A donor with mass ratio 5 in a magnetic field of 0.6, odd in z: bounding the mean square distance from the axis from both sides by a moment bootstrap

An electron moves at distance r from a charge 1 fixed at the origin, and at distance ρ from the z axis. Its mass is 5 along z and 1 across, so throughout, the z terms of ∇² and of products of gradients are divided by 5. A magnetic field of strength 0.6 is parallel to z. In the symmetric gauge, and with spin left out, it adds 0.6²/8 times the squared distance from the axis. E is the lowest level with angular momentum 0 about the z axis that is odd in z. In the crystal's effective atomic units
  H = −∇²/2 + V, with V = 9ρ²/200 − 1/r.
Take it as known from a trial state that E ≤ −0.178978. The trial state's other means are not bounds, however. The task is to bound the mean square distance from the axis in the exact state, without a basis set.

The configurations are 0 ≤ ρ ≤ r. The lowest state is unique and has no nodes beyond those that its symmetry forces, so it is χ times a function of r and ρ, where χ = z. As ∇²χ = 0, ∇²(χf) = χΔf, where Δf = ∇²f + 2∇χ·∇f/χ. Then
  |∇r|² = 1/5 + 4ρ²/(5r²), |∇ρ|² = 1, ∇r·∇ρ = ρ/r, Δr = 12/(5r) − 4ρ²/(5r³), Δρ = 1/ρ.
The quantity to bound is the mean of O = ρ². In the trial state, which comes from a large variational calculation, this mean is about 1.98 (computed).

Let ψ be the lowest state, ⟨X⟩ the mean of X with weight |ψ|², and g = ∇ ln(ψ/χ). For any function f, ⟨f(H − E)⟩ = 0, which after integrating by parts reads
  ⟨f|g|²/2 + f(V − E) − Δf/4⟩ = 0.
For any vector field Y, integrating by parts gives
  ⟨Y·g + div Y/2⟩ = 0,
where div includes the weight |χ|², so that div(h∇v) = ∇h·∇v + hΔv. Here Y and ∇f must stay bounded near the charges, have no jumps, and grow at most like a power, so that no boundary term is left. The bootstrap keeps a few of these identities, forgets that they come from a wave function, and allows any probability distribution of the configuration and of g that satisfies them. The bound is the most extreme mean of any allowed distribution. An identity that this distribution already satisfies can't improve it alone. One that it violates may not either, if other distributions tie with it. To prove a bound, add the identities with multipliers, so that f and Y become sums, and κ multiplies the virial theorem, ⟨|g|²/2 − V′/2⟩ = 0, where V′ is the derivative of V with respect to a dilation, which multiplies each term by its degree in length. Completing the square in g gives
  ⟨f(V − E) − κV′/2 − Δf/4 + div Y/2 − |Y|²/(2(f + κ))⟩ ≤ 0, provided that f ≥ 0 and f + κ ≥ 0.
As f ≥ 0, this stays true with E raised to −0.178978. Call the function in these brackets U. Then if O + U ≥ C everywhere, ⟨O⟩ ≥ C, and if O − U ≤ C everywhere, ⟨O⟩ ≤ C. “Proved” means that this was verified rigorously for all configurations by Bernstein subdivision. Proved bounds are rounded outwards. Limits are for ε → 0⁺, and a vanishing probability can still add to a mean that is large there. The distributions are rounded, so they meet even the kept identities only to within about 3% of their terms.

Each round scans a list of 17 simple identities for single additions, taking each f with its matching Y. It also looks for groups, by adding all the identities up to some degree and, if they gain, dropping the least useful in turn. It sets aside additions that gain too little, are numerically doubtful, or would bring more than 6 new identities or 14 in all. Of the rest it keeps the one with the largest estimate of ln(old gap/new gap)/(n + 1), even if another has a better bound. Here n is the number of identities added, and the gap is to the trial state's mean of O. Any other additions shown are picked afterwards, and only if their bounds are worse and don't nearly tie. The tests on the distributions also come afterwards, and play no part in the choice.

First the lower bound. Start with (1) and (2):
  (1) f = 1: ⟨|g|²⟩/2 + 9⟨ρ²⟩/200 − ⟨1/r⟩ − E = 0.
  (2) Y = ∇r: ⟨∇r·g⟩ + 6⟨1/r⟩/5 − 2⟨ρ²/r³⟩/5 = 0.
With f = 0.04 and Y = 0.06∇r, ⟨O⟩ ≥ −0.01 is proved.

Round 1. Some of the candidate identities:
  (3) Y = ρ∇ρ: ⟨ρ∇ρ·g⟩ + 1 = 0.
  (4) The virial theorem, from ⟨[H, G]⟩ = 0 for the generator G of dilations: ⟨|g|²⟩/2 − ⟨1/r⟩/2 − 9⟨ρ²⟩/200 = 0.
  (5) f = r²: ⟨r²|g|²⟩/2 − 13/10 − ⟨r⟩ + 9⟨r²ρ²⟩/200 − E⟨r²⟩ = 0.
  (6) Y = r²∇r: ⟨r²∇r·g⟩ + 7⟨r⟩/5 + 2⟨ρ²/r⟩/5 = 0.
Adding identities to those kept so far would give (computed):
  (3): ⟨O⟩ ≥ 0.18
  (4): no gain (meaning under about 1% of what is left to gain)
  (5) and (6): ⟨O⟩ ≥ 0.08
  (3) and (4): ⟨O⟩ ≥ 0.60
Keep (3) and (4). With f = 0.02, Y = 0.7∇r + ρ∇ρ and κ = 1, ⟨O⟩ ≥ 0.56 is proved.

Round 2. Some of the candidate identities:
  (7) Y = r∇r: ⟨r∇r·g⟩ + 13/10 = 0.
  (8) Y = rρ∇ρ: ⟨rρ∇ρ·g⟩ + ⟨r⟩ + ⟨ρ²/r⟩/2 = 0.
  (9) f = r: ⟨r|g|²⟩/2 − 3⟨1/r⟩/5 + ⟨ρ²/r³⟩/5 − 1 + 9⟨rρ²⟩/200 − E⟨r⟩ = 0.
  (10) f = ρ²: ⟨ρ²|g|²⟩/2 − 1 − ⟨ρ²/r⟩ + 9⟨ρ⁴⟩/200 − E⟨ρ²⟩ = 0.
  (11) Y = ρ²∇r: ⟨ρ²∇r·g⟩ + 11⟨ρ²/r⟩/5 − 2⟨ρ⁴/r³⟩/5 = 0.
Adding identities to those kept so far would give (computed):
  (7) and (9): no gain
  (5), (7) and (8): ⟨O⟩ ≥ 1.37
  (10) and (11): ⟨O⟩ ≥ 0.68
Keep (5), (7) and (8). Leaving one of them out would give, for example (computed):
  (5) and (7) alone: ⟨O⟩ ≥ 0.73
  (5) and (8) alone: ⟨O⟩ ≥ 0.62
With f = 0.03 + 0.8r², Y = (3.3 + 6r)∇r + (1.5rρ − 5.2ρ)∇ρ and κ = 4.7, ⟨O⟩ ≥ 1.34 is proved.

Round 3. Some of the candidate identities:
  (12) Y = r²ρ∇ρ: ⟨r²ρ∇ρ·g⟩ + ⟨r²⟩ + ⟨ρ²⟩ = 0.
  (13) Y = rρ²∇r: ⟨rρ²∇r·g⟩ + 23⟨ρ²⟩/10 = 0.
Adding identities to those kept so far would give (computed):
  (10), (12) and (13): ⟨O⟩ ≥ 1.58
  (12): ⟨O⟩ ≥ 1.40
  (11): no gain
  (6): ⟨O⟩ ≥ 1.44
  (9): ⟨O⟩ ≥ 1.38
Keep (10), (12) and (13). Leaving one of them out would give, for example (computed):
  (10) and (12) alone: ⟨O⟩ ≥ 1.40
  (10) and (13) alone: ⟨O⟩ ≥ 1.46
With f = 0.05 + 1.01r² − 0.9ρ², Y = (3.2 + 6r − 0.33rρ²)∇r + (−4.81ρ + 0.5rρ + 0.3r²ρ)∇ρ and κ = 5, ⟨O⟩ ≥ 1.57 is proved.
One more round was tried, but did not end in a better proved bound.

Now the upper bound. Start with (1) and (2).
With f = 22.4 and Y = 28∇r, ⟨O⟩ ≤ 13.5 is proved.
The allowed distribution with the largest ⟨O⟩ is about this one (computed), which no wave function has:
  probability 1 at r = 2, ρ = 2 (perpendicular to the axis), with g = −1.25∇r
  probability 9.4ε² at r = 1/ε, ρ = 1/ε (far away, perpendicular to the axis), with g = −1.25∇r
  probability 1.1ε at r = ε, ρ = ε (at the origin, perpendicular to the axis), with g = −1.25∇r

Round 1. Some of the candidate identities, tested on this distribution with E = −0.178978:
  (10) as above.
    Here the left side tends to +∞.
  (11) as above.
    Here the left side is −16.8 + 4.4 − 0.8 ≈ −13.2.
  (3) as above.
    Here the left side is −2.50 + 1.00 ≈ −1.50.
  (4) as above.
    Here the left side is 0.781 − 0.800 − 0.603 ≈ −0.622.
Adding identities to those kept so far would give (computed):
  (10) and (11): ⟨O⟩ ≤ 3.9
  (3): no gain
  (4): ⟨O⟩ ≤ 10.3
Keep (10) and (11). Leaving one of them out would give, for example (computed):
  (10) alone: ⟨O⟩ ≤ 6.2
With f = 3ρ² and Y = 2.5ρ²∇r, ⟨O⟩ ≤ 3.87 is proved.

Round 2. Some of the candidate identities:
  (14) Y = ρ³∇ρ: ⟨ρ³∇ρ·g⟩ + 2⟨ρ²⟩ = 0.
Adding identities to those kept so far would give (computed):
  (7) and (9): ⟨O⟩ ≤ 3.63
  (3): ⟨O⟩ ≤ 3.83
  (5) and (6): ⟨O⟩ ≤ 3.80
  (14): ⟨O⟩ ≤ 3.25
  (4): no gain
Keep (14). With f = 2.81ρ² and Y = ρ²∇r + 0.73ρ³∇ρ, ⟨O⟩ ≤ 3.28 is proved.

Round 3. Adding identities to those kept so far would give (computed):
  (7) and (9): no gain
  (3): ⟨O⟩ ≤ 3.03
  (3), (5), (6) and (7): ⟨O⟩ ≤ 2.36
  (4): no gain
Keep (3), (5), (6) and (7). Leaving one of them out would give, for example (computed):
  (3), (5) and (7) alone: ⟨O⟩ ≤ 2.99
  (3), (5) and (6) alone: ⟨O⟩ ≤ 2.70
With f = 0.6 + 1.8r² + 0.38ρ² and Y = (0.8 + 4.5r + 2.4r² − 1.4ρ²)∇r + (0.5ρ³ − 5.3ρ)∇ρ, ⟨O⟩ ≤ 2.38 is proved.
The allowed distribution with the largest ⟨O⟩ is left out, because once rounded it would make an addition that gains look useless.

Round 4. Some of the candidate identities:
  (15) f = r³: ⟨r³|g|²⟩/2 − 21⟨r⟩/10 − 3⟨ρ²/r⟩/5 − ⟨r²⟩ + 9⟨r³ρ²⟩/200 − E⟨r³⟩ = 0.
  (16) Y = r³∇r: ⟨r³∇r·g⟩ + 3⟨r²⟩/2 + 4⟨ρ²⟩/5 = 0.
Adding identities to those kept so far would give (computed):
  (13): ⟨O⟩ ≤ 2.05
  (4): no gain
  (15) and (16): ⟨O⟩ ≤ 2.33
  (9): ⟨O⟩ ≤ 2.36
Keep (13). With f = 0.07 + 1.1r² + 1.267ρ² and Y = (0.09 + 2r + 0.7r² + 0.2ρ² + 1.4rρ²)∇r + (−1.4ρ − 0.79ρ³)∇ρ, ⟨O⟩ ≤ 2.058 is proved.

Together, 1.57 ≤ ⟨O⟩ ≤ 2.058.